A Schur complement for atoms coupled to cavities on a graph of seven sites and 16 bonds

The bonds ⟨ij⟩ are 1–2, 2–3, 2–4, 2–5, 2–6, 2–7, 3–4, 3–5, 3–6, 3–7, 4–5, 4–6, 4–7, 5–6, 5–7, 6–7. N bosonic excitations hop by −Σ t(bᵢ†bⱼ + bⱼ†bᵢ). On site 1 a two-level atom holds at most one, at energy δ, and elsewhere a cavity holds any number, at energy 0. Enclose the lowest eigenvalue E₀ for
  (a) N = 2; t = 2; δ = −1
  (b) N = 2; t = 1; δ = −6
  (c) N = 2; t = 1; δ = 2

Bounds, including intermediate ones, are rounded outwards (lower ones down, upper ones up). Percentages come from the rounded numbers as printed.

(a) Use the symmetric wavefunction ψ of the N positions, labelled by the sites' occupations. A hop from a site with n bosons then carries a factor n. No off-diagonal element is positive, so by Perron–Frobenius some ground state is nonnegative and has every symmetry. Up to the site permutations (3 4 5 6 7) and (3 4), the amplitudes (with their weights) are ψ₁ on 1100000 (2), ψ₂ on 1010000 (10), ψ₃ on 0200000 (1), ψ₄ on 0110000 (10), ψ₅ on 0020000 (5), ψ₆ on 0011000 (20). The weight w counts the configurations that share an amplitude, times N!/Π nᵢ!. H is symmetric for the squared norm Σ wψ², and ⟨H⟩ = Σ wψ(Hψ)/Σ wψ². On the amplitudes, H acts as
  (Hψ)₁ = −ψ₁ − 10ψ₂ − 2ψ₃
  (Hψ)₂ = −2ψ₁ − 9ψ₂ − 2ψ₄
  (Hψ)₃ = −4ψ₁ − 20ψ₄
  (Hψ)₄ = −2ψ₂ − 2ψ₃ − 8ψ₄ − 2ψ₅ − 8ψ₆
  (Hψ)₅ = −4ψ₄ − 16ψ₆
  (Hψ)₆ = −4ψ₄ − 4ψ₅ − 12ψ₆

Single out ψ₆, which has the lowest diagonal entry. Call its index a, and write Hₐₖ for the coefficient of ψₖ in (Hψ)ₐ. The block Q of the other amplitudes has no positive off-diagonal element. So for any positive vector u, it exceeds the diagonal matrix of the ratios dₖ = (Qu)ₖ/uₖ by a sum of squares. Eliminating those amplitudes then proves H ≥ E, if E is below every dₖ and Σₖ HₐₖHₖₐ/(dₖ − E) ≤ Hₐₐ − E. With u = (3, 3, 12, 11, 10) the ratios are −19, −55/3, −58/3, −138/11, −22/5, and E = −20.22 passes:
  32/(−138/11 + 20.22) + 64/(−22/5 + 20.22) ≤ 8.2152 ≤ −12 + 20.22 = 8.22.

With u = (6, 6, 27, 26, 25) the ratios are −20, −59/3, −544/27, −162/13, −104/25, and E = −20.16 passes:
  32/(−162/13 + 20.16) + 64/(−104/25 + 20.16) ≤ 8.1567 ≤ −12 + 20.16 = 8.16.

For an upper bound, ψ = (1, 1, 4, 4, 4, 4) has Hψ = (−19, −19, −84, −82, −80, −80) and ⟨H⟩ = (−38 − 190 − 336 − 3280 − 1600 − 6400)/(2 + 10 + 16 + 160 + 80 + 320) = −141/7 ≤ −20.1428. Second-order perturbation theory, Hₐₐ − Σₖ HₐₖHₖₐ/(Hₖₖ − Hₐₐ), gives −12 − 8 − 16/3 ≈ −25.333, provably too low.

Hence −20.16 ≤ E₀ ≤ −20.1428, a gap of 0.090% of the trial energy's depth below the best unsymmetrized configuration (at −1). Numerically (uncertified) E₀ ≈ −20.1502, so the lower bound has 57% of the slack.

(b) Now
  (Hψ)₁ = −6ψ₁ − 5ψ₂ − ψ₃
  (Hψ)₂ = −ψ₁ − 10ψ₂ − ψ₄
  (Hψ)₃ = −2ψ₁ − 10ψ₄
  (Hψ)₄ = −ψ₂ − ψ₃ − 4ψ₄ − ψ₅ − 4ψ₆
  (Hψ)₅ = −2ψ₄ − 8ψ₆
  (Hψ)₆ = −2ψ₄ − 2ψ₅ − 6ψ₆

Single out ψ₂. With u = (38, 19, 13, 8, 8) the ratios are −13/2, −206/19, −111/13, −45/4, −45/4, and E = −11.38 passes:
  5/(−13/2 + 11.38) + 1/(−111/13 + 11.38) ≤ 1.3766 ≤ −10 + 11.38 = 1.38.

For an upper bound, ψ = (9, 9, 4, 3, 2, 2) has Hψ = (−103, −102, −48, −35, −22, −22) and ⟨H⟩ = (−1854 − 9180 − 192 − 1050 − 220 − 880)/(162 + 810 + 16 + 90 + 20 + 80) = −352/31 ≤ −11.3548. Second-order perturbation theory gives −10 − 5/4 − 1/6 ≈ −11.417, provably too low.

Hence −11.38 ≤ E₀ ≤ −11.3548, a gap of 0.47% of the trial energy's depth below the best unsymmetrized configuration (at −6). Numerically E₀ ≈ −11.3589, so the lower bound has 84% of the slack.

(c) Now
  (Hψ)₁ = 2ψ₁ − 5ψ₂ − ψ₃
  (Hψ)₂ = −ψ₁ − 2ψ₂ − ψ₄
  (Hψ)₃ = −2ψ₁ − 10ψ₄
  (Hψ)₄ = −ψ₂ − ψ₃ − 4ψ₄ − ψ₅ − 4ψ₆
  (Hψ)₅ = −2ψ₄ − 8ψ₆
  (Hψ)₆ = −2ψ₄ − 2ψ₅ − 6ψ₆

Single out ψ₆. With u = (2, 2, 12, 11, 10) the ratios are −9, −17/2, −19/2, −68/11, −11/5, and E = −10.09 passes:
  8/(−68/11 + 10.09) + 16/(−11/5 + 10.09) ≤ 4.0749 ≤ −6 + 10.09 = 4.09.

For an upper bound, ψ = (1, 1, 5, 5, 5, 5) has Hψ = (−8, −8, −52, −51, −50, −50) and ⟨H⟩ = (−16 − 80 − 260 − 2550 − 1250 − 5000)/(2 + 10 + 25 + 250 + 125 + 500) = −763/76 ≤ −10.0394. Second-order perturbation theory gives −6 − 4 − 8/3 ≈ −12.667, provably too low.

Hence −10.09 ≤ E₀ ≤ −10.0394, a gap of 0.50% of the trial energy's depth below the best unsymmetrized configuration (at 0). Numerically E₀ ≈ −10.0482, so the lower bound has 83% of the slack.